13 repelling beads joined by 18 springs

Classical beads a to m move in three dimensions. Each of the springs ab, am, bc, bh, bm, cd, ch, de, di, ef, ej, fg, fj, gh, gi, jk, jl, kl has the energy r²/2, and each of the 78 pairs of beads adds 1/r, r being their distance. Springs can cross. Enclose the lowest energy E₀.

Bounds are rounded outwards (lower ones down, upper ones up), the best c down, and energies in other dimensions up. Unless stated otherwise, gaps come from the printed bounds, and shares of the gap are rounded so that they add up.

For any w > 0, 1/r ≥ m(w) − wr²/2 with m = (3/2)w^(1/3), and equality at w = 1/r³. Giving each pair a weight w leaves Σ m(w) plus a quadratic form in the positions, with the matrix Ω = L − L(w), where L is the springs' graph Laplacian and L(w) that of the weights. So Ω ⪰ 0 proves E₀ ≥ Σ m(w).

Equal weights. The degrees are 2, 4, 3, 3, 3, 3, 3, 3, 2, 4, 2, 2, 2, and det(λ − L) = λ(λ − 2)(λ − 3)²(λ − 4)(λ − 5)(λ³ − 7λ² + 10λ − 2)(λ⁴ − 12λ³ + 47λ² − 66λ + 26). Its lowest nonzero root, 0.23844, must cover the eigenvalue 13w of L(w), so w = 0.01834 (rounded down) and E₀ ≥ 30.85.

Paths. There are 18, 23, 16, 13, 4, 4 pairs at graph distances D = 1, 2, 3, 4, 5, 6. Try w = c/D³. By Cauchy–Schwarz a pair's r² is at most D times the sum of r² along a shortest path, so it loads each spring there by c/D², shared equally among such paths. The loads, divided by c, are
cd de fg gh: 1 + 4/4 + (11/2)/9 + (11/2)/16 + 2/25 + 2/36 = 3.0904
bc bh ej fj: 1 + 3/4 + (7/2)/9 + (7/2)/16 + 2/25 + 2/36 = 2.4932
ab bm jk jl: 1 + 2/4 + 2/9 + 3/16 + 1/25 + 2/36 = 2.0053
di gi: 1 + 3/4 + 1/9 + 2/16 = 1.9861
ch ef: 1 + 2/4 + 1/9 = 1.6111
am kl: 1
Loads up to 1 keep Ω ⪰ 0, so c ≈ 0.3236. The unrounded c gives m ≈ 1.0298, 0.5149, 0.3433, 0.2574, 0.2060, 0.1716 and E₀ ≥ 40.72. Testing Ω directly allows c = 0.3975, for 43.61.

Free weights. E is convex in the Gram matrix of the beads, so its minimum in 12 dimensions is easy to find, and its unrounded distances give the best w, here rounded down.
pairs | D | r | w | m | r in 3D
ab bm jk jl | 1 | 1.256 | 0.504 | 1.1937 | 1.26
am kl | 1 | 0.952 | 1.15 | 1.5715 | 0.95
bc bh ej fj | 1 | 1.397 | 0.366 | 1.0730 | 1.40
cd de fg gh | 1 | 1.610 | 0.239 | 0.9309 | 1.61
ch ef | 1 | 1.070 | 0.817 | 1.4023 | 1.07
di gi | 1 | 1.203 | 0.574 | 1.2466 | 1.20
ac ah cm ek el fk fl hm | 2 | 2.555 | 0.0599 | 0.5869 | 2.56
bd bg dj gj | 2 | 2.989 | 0.0374 | 0.5016 | 2.99
ce fh | 2 | 3.087 | 0.0339 | 0.4855 | 3.09
cg df dh eg | 2 | 2.084 | 0.11 | 0.7187 | 2.08
ci ei fi hi | 2 | 2.050 | 0.116 | 0.7315 | 2.05
dg | 2 | 1.637 | 0.227 | 0.9150 | 1.64
ad ag dk dl dm gk gl gm | 3 | 4.146 | 0.014 | 0.3615 | 4.14–4.16
be bf cj hj | 3 | 4.395 | 0.0117 | 0.3405 | 4.40
bi ij | 3 | 3.176 | 0.0312 | 0.4722 | 3.18
cf eh | 3 | 3.267 | 0.0286 | 0.4587 | 3.27
ae af ck cl em fm hk hl | 4 | 5.564 | 0.0058 | 0.2695 | 5.52–5.61
ai ik il im | 4 | 4.325 | 0.0123 | 0.3463 | 4.22–4.43
bj | 4 | 5.626 | 0.00561 | 0.2665 | 5.63
aj bk bl jm | 5 | 6.789 | 0.00319 | 0.2208 | 6.72–6.86
ak al km lm | 6 | 7.942 | 0.00199 | 0.1887 | 7.74–8.09
Ω has the diagonal 0.167, 2.119, 1.146, 1.37, 1.146, 1.146, 1.37, 1.146, 0.276, 2.119, 0.167, 0.167, 0.167, and exact elimination finds only the positive pivots 0.167, 0.647, 0.803, 0.731, 0.435, 1.11, 0.109, 0.02, 0.01, 0.06, 0.009, 0.0007. So E₀ ≥ 47.181. Weights of 14 digits (0.02 s) give 47.2175, and with the best of 150 descents in 3D,
47.2175 ≤ E₀ ≤ 47.2188.

Relative to the upper bound, the gap is 35% with equal weights, 14% with paths, 7.6% with the best c and 0.0028% with free weights. The relaxed optimum spans 5 dimensions (numerically), with Σx² = 88.0, 2.67, 2.48, 0.453, 0.453 along its principal axes. The trial has Σx² = 88.0, 3.54, 2.48. Of the gap, from unrounded values, 0.1% is the quadratic form Ω, and the tangents lose 99.9%, led by the rows of ai (63.8%), ak (14.7%) and ae (12.4%). The best energies found in 1D (54.3510) and in 2D (47.5142) obey the same bound.